Three proposed lower bounds for three attracting masses, 3, 5 and 7

In the 3D continuum (ħ = 1), three particles with masses 3, 5 and 7 have
H = p₁²/6 + p₂²/10 + p₃²/14 − 1/r₁₂ − 5/r₁₃ − 3/r₂₃.
E is the bottom of the spectrum at zero total momentum.
Test these claims.
(a) Pair 13 has at least −105/4, and particle 2, with reduced mass 10/3, is bound best when the pair is one point, so E ≥ −105/4 − (10/3)·4²/2.
(b) The local energy of exp(−15r₁₂/16 − 21r₁₃/4 − 35r₂₃/8) is at least its value for a large triangle, where the 1/r terms vanish and no cosine exceeds 1: E ≥ (−15/16 − 105/4 − 105/8 − 105/16 − 105/32 − 105/8)/4.
(c) With reduced masses 15/8, 2.1 and 35/12, no pair can lie below its own ground state, so E ≥ −15/16 − 105/4 − 105/8.

Final and intermediate bounds are rounded outwards (lower ones down, upper ones up), with their coefficients rounded in the safe direction. Gaps come from the printed bounds.

1. A trial state. Any state's mean energy bounds E from above. Put r₁₂ = x + y, r₁₃ = x + z, r₂₃ = y + z, with volume r₁₂r₁₃r₂₃ dx dy dz. For the weight exp(−αx − βy − γz), let Π = αβγ. In units of 1/Π³, the overlap (the integral of 1) is 2(α + β + γ)(αβ + αγ + βγ) − 4Π, and the integral of 1/r₁₂ is 2α²β² + (α + β + γ)Π. By parts, ψ = e^(−F) has ⟨p²⟩ = ⟨∇²F⟩/2. Take ψ = exp(−r₁₂ − 3r₁₃ − 5r₂₃/2).
ψ² has (α, β, γ) = (8, 7, 11), Π = 616 and overlap 2·26·221 − 4·616 = 9028. 1/r₁₂ gives 2·56² + 16016 = 22288, 1/r₁₃ gives 2·88² + 16016 = 31504 and 1/r₂₃ gives 2·77² + 16016 = 27874.
Then p₁² gives 22288 + 3·31504 = 116800, p₂² gives 22288 + (5/2)·27874 = 91973 and p₃² gives 3·31504 + (5/2)·27874 = 164197. The kinetic energy is (1/6)·116800 + 0.1·91973 + (1/14)·164197 = 4241194/105 and the net attraction is 22288 + 5·31504 + 3·27874 = 263430.
Multiplying the exponents by λ gives ⟨H⟩ ≤ 4.4742λ² − 29.179λ. At λ ≈ 3.261, E ≤ −29.179²/(4·4.4742) ≤ −47.57.

2. A bound that holds. Each of these momenta is conjugate to its pair's separation, and is squared using p₁ + p₂ + p₃ = 0:
k₁₂ = p₁/2 − p₂/2, k₁₂² = p₁²/2 + p₂²/2 − p₃²/4
k₁₃ = 3p₁/4 − p₃/4, k₁₃² = 3p₁²/4 − 3p₂²/16 + p₃²/4
k₂₃ = 0.8p₂ − p₃/5, k₂₃² = −0.16p₁² + 0.8p₂² + p₃²/5
The kinetic energy is at least 0.0501k₁₂² + 0.219k₁₃² + 0.145k₂₃², term by term:
p₁²: (1/2)·0.0501 + (3/4)·0.219 − 0.16·0.145 ≤ 1/6
p₂²: (1/2)·0.0501 − (3/16)·0.219 + 0.8·0.145 ≤ 0.1
p₃²: −(1/4)·0.0501 + (1/4)·0.219 + 0.2·0.145 ≤ 1/14
As ak² − g/r ≥ −g²/(4a), E ≥ −(1/0.0501 + 25/0.219 + 9/0.145)/4 ≥ −49.05.

3. The claims.
(a) comes to −52.92 (rounded down), and is sound. In Jacobi coordinates the kinetic energy has no cross term, and at fixed r₁₃ the outer part can be shared as 1 : 3 between two atoms.
(b) comes to −15.83 (rounded down), and is false: the trial state lies at least 31.74 below it. Those exponents are half the cusp values, so −1/(2r₁₂) − 5/(2r₁₃) − 3/(2r₂₃) is left over and the local energy has no lower bound.
(c) comes to −40.32 (rounded down), and is false: the trial state lies at least 7.25 below it. At zero total momentum the pairs' kinetic energies add up to the total only with the weights (mᵢ + mⱼ)/15, which are 8/15, 2/3 and 4/5.

Result: −49.05 ≤ E ≤ −47.57. Relative to the trial state's total binding, 47.57, the gaps are 3.1% (shared kinetic energy) and 11.2% (claim (a)).